Second-order bounds on the double occupancy of O6 in vinylene carbonate

Vinylene carbonate, C₃H₂O₃, is the planar ring O–C(O)–O–CH–CH, numbered 1 to 5 in that order, with O6 on C2. The ring atoms lie on a circle in the yz plane, with z pointing from its centre to C2 and numbers increasing from +z towards +y, and outside bonds are radial. Its bonds, and their symmetric copies, are O1–C2 = 1.37, O3–C4 = 1.36, C4–C5 = 1.35, C2–O6 = 1.19 and C–H = 1.09 Å. Ĥ is the Coulomb Hamiltonian of 8 π electrons (36 more are frozen) in 6 orbitals: π₁² π₂² π₃² π₄² of Hartree–Fock (RHF) in cc-pVDZ, and the 2 virtual π combinations closest to the STO-3G space. Its rounded integrals define a finite-basis problem, not the continuum one. Energies are in Eh, with totals counted from E(RHF) = −339.356 Eh. The Fock levels are π₁ −0.727 (28% each on O1 and O3), π₂ −0.592 (46% each on O1 and O3), π₃ −0.533 (57% on O6), π₄ −0.362 (33% each on C4 and C5), π₅ 0.250 (46% each on C4 and C5) and π₆ 0.259 (60% on C2). Percentages are uncertified weights of orbitals on atoms and, below, of vectors in excitations i → a of the RHF determinant (only the largest are listed).

ψ is the lowest of 57 ¹A₁ states (in C₂v), and A is the double occupancy of O6, n↑n↓ in its atomic π orbital. Operators are projected on these states. Atomic orbitals are the valence STO-3G functions, projected on the active orbitals and Löwdin-orthogonalized. Enclose ⟨A⟩ in ψ with a width quadratic in the error of the trial states φ: the normalized Møller–Plesset wavefunctions through a given order. A sharp floor under the second level may be used. Bounds are rounded outwards. Widths are taken from the printed bounds; other table entries, intermediate steps and diagnostics use unrounded values.

As exceptions, shares of the width and ratios quoted in the text come from the printed numbers. The bound s on the sine of φ's angle to ψ is rounded up.

On the ¹A₁ states, verified factorizations give A₋ = 0 ≤ A ≤ A₊ = 1. The second ¹A₁ level (87% π₄ → π₆), rounded down, is β = 0.345. A verified Cholesky factorization of Ĥ − β plus a rank-one term proves that only ψ lies below it (this step needs the whole matrix, and is not timed below). Let E and a be the means in φ, r = (Ĥ − E)φ, σ = ‖r‖ and f = (A − a)φ. By Temple and Eckart, the sine of φ's angle to ψ is at most s = σ/√(σ² + (β − E)²).

For x ⊥ φ, subtracting [Ĥ, |x⟩⟨φ| − |φ⟩⟨x|] from A leaves ⟨A⟩ unchanged since ψ is an eigenstate (the hypervirial theorem). In φ, the mean becomes a′ = a − 2⟨r, x⟩ and the spread ρ = ‖f − Kx‖, where K is Ĥ − E projected off φ. Splitting ψ along and across φ then puts ⟨A⟩ between a′ ∓ 2sρ + s²(A∓ − a′ ∓ 2σ‖x‖), and solving Kx ≈ f removes the term linear in s.

Order 3 has E = −0.0493 and σ = 0.01779, so s = 0.01779/√(0.01779² + 0.3943²) ≈ 0.0451. It has a = 0.47390, ‖f‖ = 0.4993 and ⟨r, f⟩ = 0.00377. On f, K has mean 0.51637 and root mean square 0.53196, so the best multiple is x = (0.51637/0.53196²) f = 1.82 f, with ρ = 0.4993×√(1 − (0.51637/0.53196)²) ≈ 0.120. With x minimizing ρ among m vectors f, Kf, …:
m | ms | ρ | ‖x‖ | a′ | 2sρ | lower | upper
0 | – | 0.499 | 0 | 0.47390 | 0.0450 | 0.427 | 0.520
1 | 0.3 | 0.120 | 0.911 | 0.46013 | 0.0108 | 0.448 | 0.473
2 | 0.9 | 0.0400 | 0.999 | 0.45972 | 0.00360 | 0.4551 | 0.4645
4 | 1 | 0.00730 | 1.02 | 0.45945 | 0.000658 | 0.4577 | 0.4613
8 | 2 | 0.000231 | 1.02 | 0.45938 | 2.08×10⁻⁵ | 0.4583 | 0.4606

At m = 8 the bounds are 0.45938 − 2.08×10⁻⁵ − 0.00203×(0.459 + 0.036) and 0.45938 + 2.08×10⁻⁵ + 0.00203×(0.541 + 0.036). The two terms in ρ are then 1.8% of the width, against 97% at m = 0. The last x is 58% π₃ → π₆, 21% π₄ → π₆ and 8.5% π₃² → π₆², and its largest contributions to a′ − a are −0.0044 (π₃ → π₆), −0.0029 (π₃² → π₆²) and −0.0016 (π₄ → π₆).

Diagonalization gives 0.4593197, from which these errors are counted. Each row uses the first m within 15% of its best width, and the last column divides its width by 0.0909, the distance from RHF's 0.5502 to the uncertified true 0.4593 (A₋ or A₊ marks a bound no better than that):
φ | dimension | σ | s | error of a | of the last a′ | width at m = 0 | m used | lower | upper | relative width
RHF | 1 | 0.214 | 0.527 | 0.091 | −0.0050 | 1.0 | 4 | 0.17 | 0.77 | 6.6
order 1 | 25 | 0.0831 | 0.211 | 0.057 | −0.00039 | 0.47 | 8 | 0.430 | 0.491 | 0.67
order 2 | 57 | 0.0372 | 0.0944 | 0.030 | 0.00012 | 0.20 | 8 | 0.454 | 0.465 | 0.12
order 3 | 57 | 0.0178 | 0.0451 | 0.015 | 6.4×10⁻⁵ | 0.093 | 8 | 0.4583 | 0.4606 | 0.025
order 4 | 57 | 0.00872 | 0.0221 | 0.0068 | 1.8×10⁻⁵ | 0.046 | 8 | 0.45909 | 0.45962 | 0.0058
order 6 | 57 | 0.00206 | 0.00523 | 0.0013 | 5.8×10⁻⁷ | 0.011 | 8 | 0.459306 | 0.459337 | 0.00034
order 8 | 57 | 0.000434 | 0.00111 | 0.00022 | <10⁻⁸ | 0.0023 | 16 | 0.4593191 | 0.4593204 | 1.4×10⁻⁵

From order 1 to order 8, s falls 190-fold, the plain width 200-fold and the corrected one 47000-fold. The RHF value, 0.55018596, is first excluded by order 1, and order 8 proves that correlation in this space lowers ⟨A⟩ by 0.0908655 to 0.0908669.